Quantum energy of scalar vibrations on the honeycomb lattice with third neighbours at T = 1/4

The infinite honeycomb lattice with third neighbours has sites A and B in each cell (r₁,r₂). The bonds are A–B, A–B(−1,0), A–B(0,−1), A–B(−1,−1), A–B(−1,1), A–B(1,−1) and their translates, where a bare letter means cell 0. Each site has one displacement u, with mass 1 and a pinning energy (1/2)u². Bonds have energy ½κ(u − u′)², with κ = 1 on every bond. With ħ and Boltzmann's constant 1, bound W, the excess of the quantum over the classical mean energy per mode.

Bounds are rounded outwards (lower ones down, upper ones up), and the gaps between them come from the printed numbers.

W is the mean of g = T(y coth y − 1), y = 2√x, over the eigenvalues x = ω² of D, the matrix of force constants. As a sum of 2Tx/(x + ν²) over Matsubara frequencies ν, g(x) has derivatives of alternating sign. The largest absolute row sum of D is 13, so x ≤ 13, and pinning gives x ≥ 1.

Summing the squares in a row of Dᵏ gives the diagonal of D²ᵏ.
D²: 7² + 6×1² = 55; D⁴: 55² + 6×14² + 6×3² + 12×1² = 4267; D⁶: 469² + 3×166² + 3×162² + 6×63² + 12×21² + 6×9² + 6×5² + 3×3² + 6×2² + 9×1² = 411163; D⁸: 4267² + 3×1904² + 3×1792² + 6×958² + 6×338² + 6×329² + 6×252² + 6×140² + 3×84² + 6×56² + 9×28² + 12×14² + 6×8² + 6×3² + 12×2² + 6×1² = 46106731.

For k = 0, 1, …, the moments mₖ = ⟨xᵏ⟩ begin 1, 7, 55, 469, 4267, 40957, 411163, 4285981. The means of (13 − x)xᵏ begin 6, 36, 246, 1830, 14514, 121278. Those of (x − 1)xᵏ begin 6, 48, 414, 3798, 36690, 370206, and with both factors 30, 210, 1584, 12684.

A Gauss, Radau or Lobatto rule replaces the spectrum by a few weighted nodes with the same moments up to order K, fixing none, one or both ends of x's range as nodes. The others are the roots of a polynomial that is orthogonal under the weight which vanishes at those ends. The rule integrates a Hermite interpolant of g, whose remainder has one sign, so rules with a node at 1 give lower bounds and the others upper bounds.
K = 1: Lobatto gives (1/2) g(1) + (1/2) g(13) ≈ 0.134 + 0.776, so W ≥ 0.910.
   Gauss gives g(7), so W ≤ 1.073.
K = 2: Radau gives (1/7) g(1) + (6/7) g(8) ≈ 0.038 + 0.998, so W ≥ 1.036.
   Radau gives (6/7) g(6) + (1/7) g(13) ≈ 0.836 + 0.222, so W ≤ 1.058.
K = 3: Lobatto gives (1/12) g(1) + (5/6) g(7) + (1/12) g(13) ≈ 0.0224 + 0.8941 + 0.1294, so W ≥ 1.0459.
   Gauss, from the roots of x² − 14x + 43, gives 0.5000 g(7 − √6) + 0.5000 g(7 + √6) ≈ 0.40851 + 0.64351, so W ≤ 1.0521.
K = 4: Radau, from the roots of 5x² − 81x + 303, gives (11/227) g(1) + 0.644637 g((81 − √501)/10) + 0.3069048 g((81 + √501)/10) ≈ 0.013019 + 0.619301 + 0.416675, so W ≥ 1.0489.
   Radau, from the roots of 5x² − 59x + 149, gives 0.3069 g((59 − √501)/10) + 0.64464 g((59 + √501)/10) + (11/227) g(13) ≈ 0.2172 + 0.7584 + 0.0752, so W ≤ 1.0508.
K = 5: Lobatto, from the roots of 5x² − 70x + 226, gives (11/322) g(1) + 0.4658385 g((35 − √95)/5) + 0.4658385 g((35 + √95)/5) + (11/322) g(13) ≈ 0.009178 + 0.407125 + 0.580338 + 0.053045, so W ≥ 1.04968.
   Gauss, from the roots of x³ − 21x² + 130x − 224, gives 0.17647 g(7 − √17) + (11/17) g(7) + 0.17647 g(7 + √17) ≈ 0.10588 + 0.69426 + 0.25016, so W ≤ 1.05030.
K = 6: Radau, from the roots of 209x³ − 4989x² + 36890x − 83176, gives (220/8511) g(1) + 0.31542 g(4.3325) + 0.548117 g(7.87741) + 0.110614 g(11.6609) ≈ 0.00694 + 0.24957 + 0.63218 + 0.16121, so W ≥ 1.04990.
   Radau, from the roots of 209x³ − 3789x² + 20090x − 28936, gives 0.11061 g(2.3391) + 0.5481 g(6.123) + 0.31542 g(9.6675) + (220/8511) g(13) ≈ 0.05731 + 0.54117 + 0.41151 + 0.04014, so W ≤ 1.05013.

Gaps are relative to the last row's midpoint, W ≈ 1.05, and some odd K are skipped.
K | W ≥ | W ≤ | gap/W
6 | 1.04990 | 1.05013 | 0.022%
7 | 1.049980 | 1.050056 | 0.0072%
8 | 1.050014 | 1.050040 | 0.0025%
10 | 1.0500261 | 1.0500294 | 0.00031%
12 | 1.05002761 | 1.05002801 | 3.8×10⁻⁵%
These rules and 20 exact moments took 0.06 s. The Wigner–Kirkwood series begins 7/3 − 44/9 + 2144/135 − 273088/4725 ≈ −44.47, with growing terms. At K = 8, knowing only x ≤ 26 gives W ≤ 1.050049, and having no ceiling W ≤ 1.050056, which multiply the gap by 1.3 and 1.6. A floor of 0 in place of 1 gives W ≥ 1.049989, which multiplies it by 2.0.

The derivatives of √x and ln x alternate too, so the K = 12 rules put the zero-point energy per mode at 1.2994963 ≤ ⟨ω⟩/2 ≤ 1.2995009. Applied to T ln(2 sinh y), which includes the classical T ln(ω/T), they give the whole free energy per mode, 1.2994009 ≤ f ≤ 1.2994079.